Moment hierarchy for the spin-1/2 XYZ model in a field on a bond-depleted kagome lattice, J = (1, 1, 1), η = 0.5, Δ = −0.3, h = 0.5

Spins 1/2 with Pauli matrices X, Y, Z sit on an infinite kagome lattice with 1/6 of its bonds removed. Its 2D cell has nine sites (A1 to A3, B1 to B6), and B5(−1,1) is B5 shifted by (−1,1) cells. Each cell's 15 bonds form three symmetry classes:
class 1, J₁ = 1: A1–B1, A1–B5(−1,1), A2–B4(1,0), A2–B6, A3–B2(0,−1), A3–B3 (making three-site paths)
class 2, J₂ = 1: A1–B3, A1–B4, A2–B1, A2–B2, A3–B5, A3–B6 (making three-site paths)
class 3, J₃ = 1: B1–B2, B3–B4, B5–B6 (making dimers)
H = Σ J (XᵢXⱼ + η YᵢYⱼ + Δ ZᵢZⱼ) − h Σ Zᵢ counts each bond once, with η = 0.5, Δ = −0.3 and h = 0.5. Bound the ground-state energy per site, e.

Bounds and proved ranges are rounded outwards (lower ends down, upper ends up), and the levels in the term-by-term sum down. Gaps and percentages come from the printed numbers.

Let x₁, x₂, x₃ be the means of ⟨XX⟩ over each class, y₁, y₂, y₃ those of ⟨YY⟩ over each class, z₁, z₂, z₃ those of ⟨ZZ⟩ over each class and m(A), m(B) those of ⟨Z⟩ over each letter's sites. Then e = (2/3)x₁ + (2/3)x₂ + (1/3)x₃ + (1/3)y₁ + (1/3)y₂ + (1/6)y₃ − 0.2 z₁ − 0.2 z₂ − 0.1 z₃ − (1/6)m(A) − (1/3)m(B). Let each bond take the field 0.125 |J| from an A site and (1/6)|J| from a B site. One bond splits into blocks with ZZ = −1 and 1, with levels 0.3 ± √(1.5² + (1/24)²), −0.3 ± √(0.5² + (7/24)²) in classes 1 and 2; −1.2, 1.8, −0.3 ± √(13/36) in class 3. Term by term, e ≥ −(4/3) × 1.2006 − (1/3) × 1.2 = −2.0008.

Any state bounds e from above. These repeat a unit along the given cell vectors, perhaps with commuting or disjoint gates on top, so that interval arithmetic can evaluate them on the infinite lattice.
optimized unit | repeated by | e ≤
nine unentangled spins | (1,0) (0,1) | −1.1658
nine spins with 15 commuting gates exp(−iθSᶻSᶻ), one a bond, in local axes | (1,0) (0,1) | −1.1695
one 15-site and one 3-site cluster | (1,0) (1,−2) | −1.1695
one 15-site and one 12-site cluster joined by four 4-site, two 3-site and one 2-site gate | (1,0) (1,−3) | −1.1707

The matrix ⟨P†Q⟩ over any list of operators is positive semidefinite in every state. A ground state averaged over symmetries keeps its energy, so entries can be equated under translations and 6 point operations, and many vanish or coincide by spin symmetries and time reversal. Optimizing over the remaining entries, or moments, is a semidefinite program, whose dual certificate is verified in interval arithmetic. Lists are centred on A1 and B1, with 1 included, and reach is the sum of an operator's sites' distances from the centre, in bonds. For example, with A1, B1, B3, B5(−1,1) as sites 0 to 3, the matrix's real part includes
P \ Q | X₀ | X₁ | X₂ | iZ₀Y₂ | iZ₀Y₃
X₀ | 1 | x₁ | x₂ | y₂ | y₁
X₁ | x₁ | 1 | ⟨X₁X₂⟩ | 0 | 0
X₂ | x₂ | ⟨X₁X₂⟩ | 1 | −z₂ | 0
iZ₀Y₂ | y₂ | 0 | −z₂ | 1 | ⟨Y₂Y₃⟩
iZ₀Y₃ | y₁ | 0 | 0 | ⟨Y₂Y₃⟩ | 1

rung | operators added (how many at each centre) | moments | e ≥ | relative gap to −1.1707 | seconds
1 | X, Y, Z to reach 1 (15+12); H's own bond strings to reach 1 (12+9) | 54 | −1.3124 | 12% | <0.1
2 | X, Y, Z to reach 2 (33+30); H's own bond strings to reach 2 (15+12) | 201 | −1.1982 | 2.3% | <0.1
3 | other Pauli strings on bonds to reach 2 (30+24) | 331 | −1.1882 | 1.5% | 0.1
4 | products of spins two steps apart to reach 2 (99+72) | 1026 | −1.1814 | 0.91% | 0.7
5 | three-spin products to reach 2 (162+81) | 1061 | −1.1792 | 0.73% | 0.9
6 | H's own bond strings to reach 4 (39+33); other Pauli strings on bonds to reach 4 (78+66); products of spins two steps apart to reach 3 (117+99) | 4460 | −1.1766 | 0.50% | 21
Three-spin products live on connected triples.

Starting from rung 5's −1.1792, each group of operators is either dropped or extended by one shell, and the extensions' gains were used to choose rung 6:
operators | e ≥ if dropped | next reach (how many) | moments | e ≥ if extended
X, Y, Z | −1.1792 | 3 (63+60) | 2788 | −1.1784
H's own bond strings | −1.1792 | 3 (33+30) | 1904 | −1.1780
other Pauli strings on bonds | −1.1792 | 3 (66+60) | 2324 | −1.1774
products of spins two steps apart | −1.1808 | 3 (117+99) | 1650 | −1.1780
three-spin products | −1.1814 | not run | – | –
Dropping three-spin products costs most, 0.0022 or 26% of that rung's gap. Of the extensions that were run, that of other Pauli strings on bonds gains most, 0.0018 or 21% of that rung's gap. Adding other Pauli strings on bonds gained 0.01 at first, but none of that is lost by dropping them now.

Rung 6 raises the −2.0008 found by hand to −1.1766, with a separate certificate that isn't printed. So −1.1766 ≤ e ≤ −1.1707, which is 0.0049 to 0.0108 below the unentangled state's −1.1658. Diagonalizing 9 sites with periods (1,0) (0,1) gives an uncertified −1.1702, which the upper bound rules out for the infinite lattice. Minimizing and maximizing a mean under rung 5 and e ≤ −1.1707 bounds it too.
symmetry-averaged mean | rung 6, uncertified | best trial state | proved range
x₁ | −0.692 | −0.681 | −0.842 to −0.568
x₂ | −0.424 | −0.409 | −0.784 to −0.100
x₃ | 0.042 | 0.020 | not run
y₁ | 0.027 | 0.066 | not run
y₂ | −0.039 | −0.006 | not run
y₃ | −0.049 | −0.029 | not run
z₁ | 0.320 | 0.367 | not run
z₂ | 0.253 | 0.303 | not run
z₃ | 0.362 | 0.394 | not run
m(A) | 0.482 | 0.503 | not run
m(B) | 0.611 | 0.625 | 0.372 to 0.739
XX on A1–A2 (2 steps) | 0.474 | not run | 0.068 to 0.907
XX on A1–B2 (2 steps) | −0.046 | not run | −0.782 to 0.660
XX on A1–B6 (3 steps) | −0.428 | not run | −0.789 to −0.036
XX on A1–B2(0,−1) (3 steps) | −0.437 | not run | not run
XX on A1–B1(0,−1) (4 steps) | 0.011 | not run | not run

At other values of h, rung 5 and a state with commuting gates, its repeating unit and angles chosen afresh for each row, give these bounds, beside some of the rung's uncertified means:
h | e ≥ | e ≤ | relative gap | m(A) | m(B) | XX on A1–A2
0.1 | −1.0644 | −1.0381 | 2.5% | 0.10 | 0.19 | 0.29
0.3 | −1.1083 | −1.0833 | 2.3% | 0.17 | 0.31 | 0.31
0.7 | −1.3183 | −1.2926 | 2.0% | 0.76 | 0.81 | 0.23
0.9 | −1.4872 | −1.4527 | 2.4% | 0.86 | 0.89 | 0.15
1.3 | −1.8580 | −1.8423 | 0.85% | 0.95 | 0.96 | 0.08